Two-sided bounds on the four lowest S levels of charges −3, −2, +6 with masses 1, 1, ∞

Particles 1, 2 and 3 have charges −3, −2, +6 and masses 1, 1, ∞, and move in continuous space. With ħ = 1,
H = p₁²/2 + p₂²/2 − 18/r₁ − 12/r₂ + 6/r₁₂,
where r₁ and r₂ are measured from particle 3.
The S sector has L = 0 and even parity. Its continuum starts at E∞ = −162, the 1s energy of the pair (1, 3). Enclose its lowest levels E₁ ≤ E₂ ≤ E₃ ≤ E₄, relative to the binding energies Bₖ = E∞ − Eₖ.

Bounds and the final ranges are rounded outwards (lower ends down, upper ends up). Gaps, shortfalls and percentages in the text come from the printed numbers, unless stated otherwise.

Dropping the repulsion. Removing the positive term 6/r₁₂ lowers every level and leaves the hydrogenic energies −162/n₁² − 72/n₂², of which those with both particles above 1s lie in the continuum. So E₁ ≥ −234.000 (1s1s), E₂ ≥ −180.000 (1s2s), E₃ ≥ −170.000 (1s3s), E₄ ≥ −166.500 (1s4s) and E₅ ≥ −164.880 (1s5s). Particle 1's orbital is named first. The radial functions begin 1s ∝ exp(−18r₁), 1s ∝ exp(−12r₂), 2s ∝ (1 − 6r₂) exp(−6r₂), 3s ∝ (1 − 8r₂ + (32/3)r₂²) exp(−4r₂) and 4s ∝ (1 − 9r₂ + 18r₂² − 9r₂³) exp(−3r₂).

Bazley's projection. Part of the repulsion can be put back: summed over the lowest j of these states, Cauchy–Schwarz gives 1/r₁₂ ≥ Σ |m⟩(D⁻¹)ₘₙ⟨n| with Dₘₙ = ⟨m|r₁₂|n⟩. For 1s1s, 1s2s, 1s3s and 1s4s,
D ≈ [0.154, −0.0414, −0.0177, −0.0106; −0.0414, 0.508, −0.152, −0.0643; −0.0177, −0.152, 1.13, −0.315; −0.0106, −0.0643, −0.315, 2.00],
6D⁻¹ ≈ [40.1, 3.72, 1.28, 0.534; 3.72, 12.8, 1.99, 0.744; 1.28, 1.99, 5.87, 0.996; 0.534, 0.744, 0.996, 3.18],
whose diagonal keeps 75%, 81%, 79% and 75% of their mean repulsions 53.6, 15.9, 7.40 and 4.25. Adding such a matrix, unrounded, to the j energies and diagonalizing gives the bounds below, for some of the j tried. States left out keep their energies, and are named in brackets where they set a bound.
j | up to | E₁ ≥ | E₂ ≥ | E₃ ≥ | E₄ ≥ | E₅ ≥
1 | 1s1s | −195.124 | −180.000 (1s2s) | −170.000 (1s3s) | −166.500 (1s4s) | −164.880 (1s5s)
2 | 1s2s | −194.648 | −170.000 (1s3s) | −167.543 | −166.500 (1s4s) | −164.880 (1s5s)
4 | 1s4s | −194.489 | −167.914 | −164.880 (1s5s) | −164.387 | −164.000 (1s6s)
5 | 1s5s | −194.466 | −167.910 | −164.388 | −164.000 (1s6s) | −163.470 (1s7s)
6 | 1s6s | −194.453 | −167.907 | −164.388 | −163.470 (1s7s) | −163.283
7 | 1s7s | −194.445 | −167.905 | −164.388 | −163.283 | −163.125 (1s8s)
8 | 1s8s | −194.440 | −167.904 | −164.388 | −163.283 | −162.889 (1s9s)
9 | 1s9s | −194.436 | −167.903 | −164.388 | −163.283 | −162.799
16 | 1s16s | −194.426 | −167.900 | −164.387 | −163.283 | −162.799

Temple and Lehmann. Take the bound on E₅ as ρ = −162.799. No level lies between E₄ and ρ, so (H − E₄)(H + 162.799) ≥ 0. Any ψ with ⟨H⟩ < −162.799 and variance σ² then gives E₄ ≥ ⟨H⟩ − σ²/(−162.799 − ⟨H⟩). Temple's bound uses the fourth Rayleigh–Ritz function, and Lehmann's the function that maximizes the right-hand side, among
ψ = P(Ω) exp(−18r₁ − 1.2r₂) + P(Ω − 1) exp(−21r₁ − 21r₂),
where each P(n) is any polynomial of degree n in r₁, r₂, r₁₂ (absent for n < 0). For φ = exp(−18r₁ − 1.2r₂), with θᵢ the angle at particle i,
Hφ/φ ≈ −162.72 − 10.8/r₂ + 6/r₁₂,
[H, r₁₂]φ/φ ≈ −2/r₁₂ + 18 cos θ₁ + 1.2 cos θ₂,
so a factor 1 + 3r₁₂ cancels φ's pole at r₁₂ = 0. The table gives the Ritz upper bound, that function's variance, the two lower bounds, and the gap from Lehmann to Ritz.
Ω | terms | Ritz | σ² | Temple | Lehmann | gap/B₄ | seconds
1 | 5 | −2.8 | 9620 | – | – | – | 0.01
2 | 14 | −154.6 | 7960 | – | – | – | 0.01
3 | 30 | −163.094 | 12.9 | −207 | −163.34 | 0.20 | 0.03
4 | 55 | −163.184 | 6.18 | −180 | −163.273 | 0.074 | 0.09
5 | 91 | −163.205 | 1.417 | −166.7 | −163.246 | 0.034 | 0.3
6 | 140 | −163.2091 | 0.228 | −163.77 | −163.2190 | 0.0082 | 0.9
7 | 204 | −163.2095 | 0.0328 | −163.290 | −163.2117 | 0.0018 | 2
8 | 285 | −163.20958 | 0.00538 | −163.223 | −163.21017 | 4.9e-4 | 5
Up to Ω = 2 the Ritz value exceeds −162.799, so no lower bound is given. Interval arithmetic certifies −163.21017 ≤ E₄ ≤ −163.20958, and the upper bound gives the scale B₄ ≈ 1.210.

A certificate of 11 terms:
ψ = (1 − 5.7r₂ + 6.5r₂² − 1.8r₂³) exp(−18r₁ − 1.2r₂) + (0.74 + 0.99r₁ + 3.7r₁₂ + 18r₁² + 78r₂r₁₂ + 45r₁r₁₂ − 27r₁₂²) exp(−21r₁ − 21r₂)
has ⟨H⟩ ≈ −163.128 and σ² ≈ 0.0725. Subtracting 0.0725/0.329 gives E₄ ≥ −163.35, which is 0.12 B₄ short of the upper bound. Refitting without each term in turn, with unrounded coefficients, multiplies the shortfall by 3.0, 3.6, 4.5, 6.1, 1.8, 1.0, 1.5, 1.1, 1.6, 1.4, 1.3. With so few terms the bound is still weaker than Bazley's −163.283.

What mattered for E₄. With the space at Ω = 5 restricted in one way at a time, the unrounded bounds lie this far from the unrounded Ritz value at Ω = 8, in units of B₄:
restriction | terms | Ritz above | Lehmann below
full space | 91 | 0.0030 | 0.030
without exp(−21r₁ − 21r₂) | 56 | 0.030 | 0.071
no r₁₂ in P | 36 | 0.0069 | 0.064
even powers of r₁₂ in P | 56 | 0.0036 | 0.062
P linear in r₁₂ | 61 | 0.0030 | 0.055
P quadratic in r₁₂ | 77 | 0.0030 | 0.034
exact cusps for each exponential | 59 | 0.019 | 0.055

Level 3. The lower bound on E₄, rounded down, now serves as ρ = −163.211, with
ψ = P(Ω) exp(−18r₁ − 1.5r₂) + P(Ω − 1) exp(−21r₁ − 21r₂). Its first term has Hφ/φ ≈ −163.125 − 10.5/r₂ + 6/r₁₂.
Ω | terms | Ritz | σ² | Temple | Lehmann | gap/B₃ | seconds
1 | 5 | −100.1 | 52900 | – | – | – | 0.01
2 | 14 | −163.908 | 25.7 | −201 | −164.62 | 0.32 | 0.02
3 | 30 | −164.136 | 15.8 | −182 | −164.230 | 0.043 | 0.05
4 | 55 | −164.195 | 3.97 | −168.3 | −164.219 | 0.011 | 0.2
5 | 91 | −164.2041 | 0.601 | −164.81 | −164.2098 | 0.0026 | 0.4
6 | 140 | −164.2050 | 0.0839 | −164.290 | −164.2072 | 0.0010 | 0.9
7 | 204 | −164.20513 | 0.0109 | −164.217 | −164.20593 | 3.6e-4 | 2
8 | 285 | −164.205145 | 0.002145 | −164.2074 | −164.20548 | 1.5e-4 | 5
Up to Ω = 1 the Ritz value exceeds −163.211, so no lower bound is given. So −164.20548 ≤ E₃ ≤ −164.205145, and the upper bound gives the scale B₃ ≈ 2.205.

A certificate of 10 terms:
ψ = (1 − 7.4r₂ + 14r₂² − 6.3r₂³ − 0.0041r₁₂³) exp(−18r₁ − 1.5r₂) + (−0.67 − 6.7r₂ − 78r₂² − 60r₁r₂ + 23r₂r₁₂) exp(−21r₁ − 21r₂)
has ⟨H⟩ ≈ −163.5167 and σ² ≈ 0.222. Subtracting 0.222/0.3057 gives E₃ ≥ −164.243, which is 0.017 B₃ short of the upper bound. Refitted without each term in turn, the shortfall grows by factors of 2.2, 3.4, 6.9, 15, 1.0, 1.7, 1.6, 1.3, 1.5, 1.1.

Where the slack in E₃ is. By quadrature, each range of the larger distance holds these shares of the Ritz function's probability and variance:
max(r₁, r₂) | probability at Ω = 5 | σ² at Ω = 2 | σ² at Ω = 5
below 0.03 | < 0.1% | 30.0% | 36.1%
0.03 to 0.2 | 0.9% | 64.2% | 56.3%
0.2 to 2 | 45.8% | 5.4% | 6.4%
2 to 5 | 53.2% | 0.4% | 0.5%
above 5 | 0.1% | < 0.1% | 0.7%

Level 2. The lower bound on E₃, rounded down, now serves as ρ = −164.21, with
ψ = P(Ω) exp(−18r₁ − 5.1r₂) + P(Ω − 1) exp(−21r₁ − 21r₂). Its first term has Hφ/φ ≈ −175.005 − 6.9/r₂ + 6/r₁₂.
Ω | terms | Ritz | σ² | Temple | Lehmann | gap/B₂ | seconds
1 | 5 | −165.468 | 427 | −505 | −193 | 5.3 | 0.01
2 | 14 | −167.050 | 48.0 | −184 | −171.1 | 0.77 | 0.02
3 | 30 | −167.214 | 7.24 | −169.7 | −167.53 | 0.060 | 0.06
4 | 55 | −167.228 | 0.592 | −167.43 | −167.258 | 0.0057 | 0.1
5 | 91 | −167.2291 | 0.0619 | −167.250 | −167.2334 | 8.2e-4 | 0.4
6 | 140 | −167.2292 | 0.0101 | −167.2326 | −167.2306 | 2.7e-4 | 1
7 | 204 | −167.22922 | 0.00336 | −167.2304 | −167.22978 | 1.1e-4 | 2
8 | 285 | −167.229226 | 0.00169 | −167.22979 | −167.22950 | 5.2e-5 | 4
So −167.22950 ≤ E₂ ≤ −167.229226, and the upper bound gives the scale B₂ ≈ 5.229.

A certificate of 9 terms:
ψ = (1 − 3.3r₂ − 7.1r₁r₂ + 7.2r₁r₁₂ − 14r₂³ + 20r₁r₂² − 20r₁r₂r₁₂) exp(−18r₁ − 5.1r₂) + (−2.9r₂ + 3.5r₁₂) exp(−21r₁ − 21r₂)
has ⟨H⟩ ≈ −167.22 and σ² ≈ 6.68. Subtracting 6.68/3.01 gives E₂ ≥ −169.5, which is 0.43 B₂ short of the upper bound. Refitted without each term in turn, the shortfall grows by factors of 2.6, 2.1, 1.5, 1.6, 12, 1.5, 1.5, 1.4, 2.1. With so few terms the bound is still weaker than Bazley's −167.900.

Uncertified moments of three trial functions for E₂, where a cusp is the mean logarithmic slope of ψ at contact:
function | Ritz, Ω = 2 | Lehmann, Ω = 2 | Ritz, Ω = 8
⟨r₁⟩ | 0.08375 | 0.08349 | 0.08372
⟨r₂⟩ | 0.7658 | 0.7539 | 0.8633
⟨r₁₂⟩ | 0.7724 | 0.7600 | 0.8692
⟨1/r₁₂⟩ | 1.737 | 1.655 | 1.574
cusp in r₁ (Kato's value: −18) | −17.91 | −17.99 | −18.00
cusp in r₂ (Kato's value: −12) | −10.32 | −12.32 | −12.00
cusp in r₁₂ (Kato's value: 3) | 2.40 | 2.35 | 2.98

Level 1. The lower bound on E₂, rounded down, now serves as ρ = −167.3, with
ψ = P(Ω) exp(−18r₁ − 14r₂) + P(Ω − 1) exp(−24r₁ − 12r₂) + P(Ω − 1) exp(−30r₁ − 30r₂). Its first term has Hφ/φ ≈ −260 + 2/r₂ + 6/r₁₂.
Ω | terms | Ritz | σ² | Temple | Lehmann | gap/B₁ | seconds
0 | 1 | −173.12 | 4090 | −876 | −876 | 28 | 0.01
1 | 6 | −185.65 | 848 | −232 | −198 | 0.49 | 0.01
2 | 18 | −187.18 | 145 | −194.5 | −188.03 | 0.034 | 0.03
3 | 40 | −187.343 | 18.2 | −188.26 | −187.412 | 0.0027 | 0.07
4 | 75 | −187.3558 | 1.41 | −187.427 | −187.3624 | 2.6e-4 | 0.3
5 | 126 | −187.35652 | 0.0954 | −187.3613 | −187.35731 | 3.1e-5 | 0.6
6 | 196 | −187.35656 | 0.00959 | −187.35704 | −187.35674 | 7.1e-6 | 2
7 | 288 | −187.356563 | 0.00258 | −187.35670 | −187.356626 | 2.5e-6 | 4
At Ω = 1, by the unrounded values, Lehmann gives up about 0.90 in ⟨H⟩ to cut σ² from 848 to 225. So −187.356626 ≤ E₁ ≤ −187.356563, and the upper bound gives the scale B₁ ≈ 25.36.

A certificate of 8 terms:
ψ = (1 + 3.1r₂ − 4.1r₁r₂ + 16r₁r₁₂ − 5.4r₁₂² + 120r₂³) exp(−18r₁ − 14r₂) + (2.6r₁₂ + 7.9r₁r₁₂) exp(−24r₁ − 12r₂)
has ⟨H⟩ ≈ −187.25 and σ² ≈ 36.9. Subtracting 36.9/19.95 gives E₁ ≥ −189.1, which is 0.069 B₁ short of the upper bound. Refitted without each term in turn, the shortfall grows by factors of 55, 5.8, 1.1, 3.0, 1.9, 5.3, 8.1, 1.4.

Lehmann's bound on E₁ at Ω = 5, with other proved values of ρ, each rounded down, and its shortfall from the upper bound −187.356563:
level that ρ bounds, and how | ρ | E₁ ≥ | shortfall/B₁
E₂, no repulsion | −180 | −187.35919 | 1.0e-4
E₂, Bazley, j = 16 | −167.9 | −187.35736 | 3.1e-5
E₂, as above | −167.3 | −187.35731 | 2.9e-5

Bazley's slack. At j = 16, with an eigenvector of about 0.990 1s1s − 0.14 1s2s − 0.036 1s3s − 0.017 1s4s + …, the bound E₁ ≥ −194.426 falls short of the best upper bound by 0.28 B₁. By the unrounded bounds, adding the single state 2s2s recovers 0.061% of the shortfall, 2p2p 1.3%, 2s3s 0.0075%, 2p3p 0.14%, 3s2s 0.0083% and 3p2p 0.16%. These gains needn't add, and these states together recover 2.2%.

What follows. Far out, particle 2 feels −6/r, so B = 18/ν² defines an effective quantum number ν. The last 3 columns show how far each lower bound falls short of the best upper one, divided by that level's scale.
k | Bₖ | ν | no repulsion | Bazley | Lehmann
1 | 25.356563 to 25.356626 | 0.842 to 0.843 | 1.8 | 0.28 | 2.5e-6
2 | 5.229226 to 5.229500 | 1.855 to 1.856 | 2.4 | 0.13 | 5.2e-5
3 | 2.205145 to 2.205480 | 2.856 to 2.858 | 2.6 | 0.082 | 1.5e-4
4 | 1.20958 to 1.21017 | 3.856 to 3.858 | 2.7 | 0.061 | 4.9e-4